Stretching zero-point energy of MgOH

Consider the 2 bonds of MgOH, leaving out all other motion: 1 is Mg–O (1.788 Å, a = 1.68 Å⁻¹); 2 is O–H (0.951 Å, a = 2.31 Å⁻¹). With Δrᵢ a bond's extension and aᵢ its Morse parameter, let xᵢ = aᵢΔrᵢ ∈ ℝ, pᵢ = −i∂/∂xᵢ and yᵢ = 1 − exp(−xᵢ). Wilson's kinetic matrix and B3LYP/def2-TZVPP force constants, rounded and without couplings under 0.4%, give symmetric matrices g and f. In cm⁻¹, H = p·gp + y·fy, with

p·gp = 4.96p₁² + 94.9p₂² − 7.3p₁p₂,
y·fy = 28300y₁² + 42200y₂² − 650y₁y₂.

Bound its lowest eigenvalue E. All claims are about this model, not about experiment.

Bounds, including any figure marked "at least" or "at most", are rounded outwards (lower ones down, upper ones up); within lower bounds, ε and d·η/2 are rounded up, and the bonds' energies down. The percentages below come from the printed numbers.

Uncoupled, each bond would be a Morse oscillator with energy √(gᵢᵢfᵢᵢ) − gᵢᵢ/4, in all 373.417 + 1977.470 = 2350.887. Since |2gᵢⱼpᵢpⱼ| ≤ ε(gᵢᵢpᵢ² + gⱼⱼpⱼ²) for ε = |gᵢⱼ|/√(gᵢᵢgⱼⱼ), and likewise for f, paying for the cross terms leaves the shares (0.831, 0.831) of the gᵢᵢ and (0.99, 0.99) of the fᵢᵢ. So E ≥ 338.79 + 1795.41 = 2134.2, and with one quantum in bond 1 the next level is at least 2805.6.

Completing a square with any vector field F(x) gives p·gp ≥ div F − F·g⁻¹F. Take F = N(y − η) for a matrix N with diagonal d, so that div F = Σdᵢ(1 − yᵢ), and put η = f⁻¹d/2. What remains is a quadratic form, and

E ≥ tr N − d·η/2 whenever f − Nᵀg⁻¹N ⪰ 0.

For N = diag(296.8, 1916.6) that matrix has the pivots 10000, 3.86, and E ≥ 2213.4 − 22.62. The choice N = √(gf) makes the matrix vanish. Its trace is half the sum of the harmonic frequencies 738.0, 4005.7, which before their rounding is at least 2371.835. It has d = (371.27, 2000.56) and η = (0.00683, 0.0238), whose unrounded values give d·η/2 ≤ 25.032. A rounded version that passes the test exactly is N = [371.27, −65.62; −56.55, 2000.56], which gives 2346.799.

From above, take the product of exp(−bᵢ(1 − mᵢ)xᵢ + bᵢyᵢ), with b = (75.54, 21.09) and means ⟨y⟩ = m = (0.00689, 0.0238). Its energy is 1162.95 (kinetic) + 1162.69 (variances) + 25.14 (m·fm). Ritz's method multiplies it by polynomials in y. Each distance below is to the best opposite bound, 2346.81530 or 2346.81557, relative to the anharmonic correction 25.032.

method | bound | distance | time
N diagonal | ≥ 2190.78 | 623% | 20 ms
N full (4 entries) | ≥ 2346.803 | 0.050% | 2 ms
degree 0 (1 function) | ≤ 2350.8 | 16% | 9 ms
degree 2 (6 functions) | ≤ 2346.896 | 0.32% | 10 ms
degree 4 (15 functions) | ≤ 2346.81624 | 0.0038% | 10 ms
degree 6 (28 functions) | ≤ 2346.81557 | 0.0011% | 9 ms

Temple's inequality, with the variance 0.1226 at degree 6 and the next level's bound 2805.6, gives E ≥ 2346.81530. That beats the full N. So 2346.81530 ≤ E ≤ 2346.81557 for MgOH, and the uncoupled value is too high by at least 4.0.

Relative to the diagonal, bonds 1 and 2 are coupled by −0.168 in g and −0.009 in f, and their y's have correlation −0.059 in the Ritz state. Ignoring it costs at most 160 from below (N diagonal) and at most 4.0 from above (a product).

For other masses, recalculate the full N, and the Ritz value at degree 6 with b and m adapted to the new g. A deuteron on bond 2 makes g₂₂ = 50.31 and 1810.465 ≤ E ≤ 1810.485.

Gaps and ratios use the printed bounds unless stated. Intermediate decimals and uncertified values are each rounded from full precision. The final lower bound is from Temple's inequality. The rounded N that is printed proves less.